How much frustration a ferromagnet on a five-coordinated tetragonal net survives, J = (−0.5, J₂, −1)

Spins 1/2 sit on an infinite five-coordinated tetragonal net. Its 3D cell has eight sites (A1 to A8), and A3(0,1,0) is A3 shifted by (0,1,0) cells. Each cell's 20 bonds form three symmetry classes:
class 1, J₁ = −0.5: A1–A3, A1–A3(0,1,0), A2–A5(0,1,−1), A2–A5(−1,1,−1), A4–A6, A4–A6(0,1,0), A7–A8(0,1,−1), A7–A8(−1,1,−1) (making chains)
class 2, J₂ > 0: A1–A6(1,0,0), A2–A8(0,2,−1), A3–A4(1,−1,0), A5–A7(1,0,1) (making dimers)
class 3, J₃ = −1: A1–A2, A1–A7, A2–A4, A3–A5, A3–A8, A4–A7, A5–A6, A6–A8 (making squares)
H = Σ J Sᵢ·Sⱼ counts each bond once, with ħ = 1. Bound J₂*, the largest J₂ at which the fully polarized state is a ground state.

Bounds are rounded outwards (lower ones down, upper ones up). Gaps and percentages come from the printed bounds.

Let p₁, p₂, p₃ average the singlet projector Π = 1/4 − S·S by class. A cell's energy exceeds the polarized state's by 4p₁ − 4J₂p₂ + 8p₃. Three spins obey aΠ₁₂ + bΠ₂₃ ≥ Π₁₃/(1/a + 1/b) for a, b > 0, like conductances in series. The path A1–A7–A8(0,1,−1)–A7(1,0,0)–A4(1,0,0)–A6(1,0,0) spans a class-2 bond. Sharing each ferromagnetic coupling among that path's symmetry copies gives 1/3 to each of its three class-1 bonds and 1 to each of its two class-3 bonds. So J₂* ≥ 1/(3 × 3 + 2 × 1) = 1/11.

To test magnons of long wavelength, tilt the spins by small angles proportional to u = 0, −2, −6, −1, −8, −7, 1, −5 on A1, A2, A3, A4, A5, A6, A7, A8, growing by 0, 12 and 6 per cell along the axes. A bond's Π is then proportional to (Δu)², and by class Σ(Δu)² is 4 × 6² = 144, 2 × 7² + 2 × 15² = 548 and 4 × 1² + 4 × 2² = 20. So J₂* ≤ (0.5 × 144 + 20)/548 = 23/137 < 0.168.

This optimized state lies below the polarized one for J₂ over its entry, by interval arithmetic.
state | J₂* ≤
one magnon, with Bloch phases (0°, 2°, 1°) per cell | 0.167
A search for compact bound states of two, three or four magnons found none that beats one magnon.

Spread the coefficients of 4p₁ − 4J₂p₂ + 8p₃ over a cluster to make an operator W, perhaps with added terms whose weights cancel over equivalent places. If W ≥ 0, then summing its symmetry copies shows that no state lies below the polarized one, so J₂* ≥ J₂. Here are four of 35 clusters tried with tuned weights, each the best trade-off of bound and simplicity in its size range:
I, a hexagon with one of its 17 neighbours: A1, A3, A5, A7(1,0,1), A8(0,1,0), A3(0,1,0), A6
II, a hexagon with three of its 17 neighbours: A1, A3, A5, A7(1,0,1), A8(0,1,0), A3(0,1,0), A2(1,−1,1), A8(1,1,0), A6
III, a class-3 bond with seven of its eight neighbours and two further sites: A1, A2, A4, A7, A3(0,1,0), A5(0,1,−1), A5(−1,1,−1), A3, A6(1,0,0), A4(1,0,0), A2(1,0,0)
IV, a class-2 bond with its eight neighbours and four further sites: A1, A6(1,0,0), A3, A4(1,0,0), A3(0,1,0), A4(1,−1,0), A7, A5(1,0,0), A2, A8(1,0,0), A5, A7(1,0,0), A8(0,1,−1), A2(1,−1,1)
The table has the best J₂ at which a search by Newton's method certified each, to 0.001, with the number of free weights in brackets.
cluster | sites | equal weights | tuned weights | added pair terms | added four-site terms | gap relative to 0.167 | seconds
I | 7 | 0.083 | 0.090 (4) | 0.090 (6) | none free | 46% | 0.2
II | 9 | 0.047 | 0.090 (7) | 0.136 (15) | 0.137 (30) | 18% | 3
III | 11 | 0.051 | 0.090 (10) | 0.129 (25) | 0.131 (89) | 22% | 20
IV | 14 | 0.075 | 0.090 (6) | 0.149 (15) | not run | 11% | 9

At J₂ = 0.09, number the sites of I from 1 to 7 and share out these weights evenly:
Π, class 1, total 4: 1.33 over 1–2; 1.34 over 1–6; 1.33 over 4–5
Π, class 2, total −0.36: −0.36 over 3–4
Π, class 3, total 8: 3.99 over 2–3; 0.02 over 3–7; 3.99 over 5–6
Interval Cholesky factorization proves W ≥ 0.0017 outside the polarized multiplet, where it vanishes, so J₂* ≥ 0.09.

The best lower bound is the table's entry for IV with added pair terms, whose certificate isn't printed. So 0.149 ≤ J₂* ≤ 0.167. Cluster IV closes 76% of the distance from 1/11 to 0.167. No state tried beats the single magnon's 0.167, but the bounds leave room for one.